Gap between bands 1 and 2 in the continuum model of graphene twisted by 1°, with a sublattice mass

Write wave vectors in the basis of two unit moiré reciprocal vectors, the second 60° anticlockwise of the first, so that G has integer entries and K = (1/3, 1/3). In one valley and in meV, layer 1 has 300 σ·p + 10 σz with p = k + G + K, and layer 2 has 300 σ·p − 10 σz with p = k + G − K. Tunnelling from 2 to 1 is T = Σ (120 σ·n) exp(iq·r), over q = (−1/3, −1/3), (2/3, −1/3), (−1/3, 2/3), where n is q's direction turned anticlockwise by 90°. Number the bands in order as …, −1, 1, …, continuing from the bare cones. Bound Δ = min E₂(k) − max E₁(k).

Bounds, including those on ‖W‖ and |k| below, are rounded outwards (lower ones down, upper ones up). Percentages and bounds on Δ come from the printed numbers.

T has two off-diagonal entries, each 120 times a sum of three phases. So W, which is all of H but the kinetic term, has ‖W‖ ≤ 3×120 + 10 = 370.

H has no lowest level, so a truncated matrix A gives no bound by itself. In the window |E| < 150, and for |k| ≤ 0.578, an omitted wave keeps a margin d = 300(|G ± K| − 0.578) − 370 − 150. If every d is positive, the omitted block of H − E has an inverse between ±1/d, even while W is being switched on. So by the Schur complement, with N states kept, bands 1 and 2 lie between levels N/2 + 1 and N/2 + 2 of A − R and the same levels of A + R, where R = Σ W|p⟩⟨p|W/d over the omitted states. A bound counts only if it falls inside the window. Where a coarse search puts the edges:

states | least d | E₁ at Γ, in A | certified | E₂ at Γ, in A | certified
24 | 300(√(7/3) − 0.578) − 520 ≈ −235 | 22.23 | no bound | 86.61 | no bound
48 | 300(√(13/3) − 0.578) − 520 ≈ −69 | 22.41 | no bound | 85.82 | no bound
108 | 300(√(25/3) − 0.578) − 520 ≈ 173 | 22.143 | [22.141, 22.146] | 86.020 | [86.017, 86.022]

In A, E₁ is too high with 24 or 48 states, and E₂ is too low with 48 states and too high with 24 states. Threefold rotations leave 1/3 of the zone, a polygon with corners Γ = (0, 0), M′ = (1/2, −1/2), M = (0, 1/2), K′ = (2/3, −1/3) and K = (1/3, 1/3).

k | bare cones | E₁ | E₂
Γ | 173, 173 | [22.1, 22.2] | [86.0, 86.1]
M′ | 87, 87 | [8.6, 8.7] | [119.5, 119.7]
K | 0, 173 | [0.4, 0.6] | [128.0, 128.3]
K′ | 0, 173 | [0.4, 0.6] | [128.0, 128.3]

A is affine in k. On a triangle, the top Ritz value of A + R in the centre's states up to band 1 is convex, and so greatest at a corner. Six triangles give E₁ ≤ 41.8:

corners | top Ritz value there
Γ, M, (1/6, 1/6) | 41.8, 22.0, 15.5
Γ, (1/3, −1/6), K | 41.8, 25.1, 29.5
Γ, M′, (1/3, −1/6) | 41.8, 22.0, 15.5
(1/6, 1/6), M, K | 18.0, 15.7, 6.5
(1/3, −1/6), M′, K′ | 18.0, 15.7, 6.5
(1/3, −1/6), K′, K | 20.3, 15.9, 31.0

For E₂, add to A − R a large multiple of the projector on the centre's states up to band 1. By its rank, the least eigenvalue is still at most the level that bounds E₂. That is concave, and so least at a corner. Six triangles give E₂ ≥ 66.0:

corners | least eigenvalue there
Γ, M, (1/6, 1/6) | 66.0, 109.8, 102.6
Γ, (1/3, −1/6), K | 66.0, 92.0, 108.0
Γ, M′, (1/3, −1/6) | 66.0, 109.8, 102.6
(1/6, 1/6), M, K | 100.1, 113.9, 124.6
(1/3, −1/6), M′, K′ | 100.1, 113.9, 124.6
(1/3, −1/6), K′, K | 96.4, 117.7, 105.4

Conversely, E₁ ≥ 22.1411 at Γ and E₂ ≤ 86.0214 there too, so Δ ≤ 63.8803. The slack is the distance to that, as a share of its size. Now bisect the worst cell repeatedly, each half keeping its parent's bound if that is better.

triangles | max E₁ ≤ | min E₂ ≥ | Δ ≥ | slack | time
6 + 6 | 41.8 | 66.0 | 24.2 | 62% | 0.2 s
24 + 24 | 24.1 | 85.0 | 60.9 | 4.7% | 1.2 s
100 + 100 | 22.1459 | 86.0175 | 63.8716 | 0.014% | 4.8 s

So 63.8716 ≤ Δ ≤ 63.8803 meV. Discarding the cells whose bounds rule them out puts the maximum within 0.032 of Γ and the minimum within 0.019 of Γ, up to symmetry.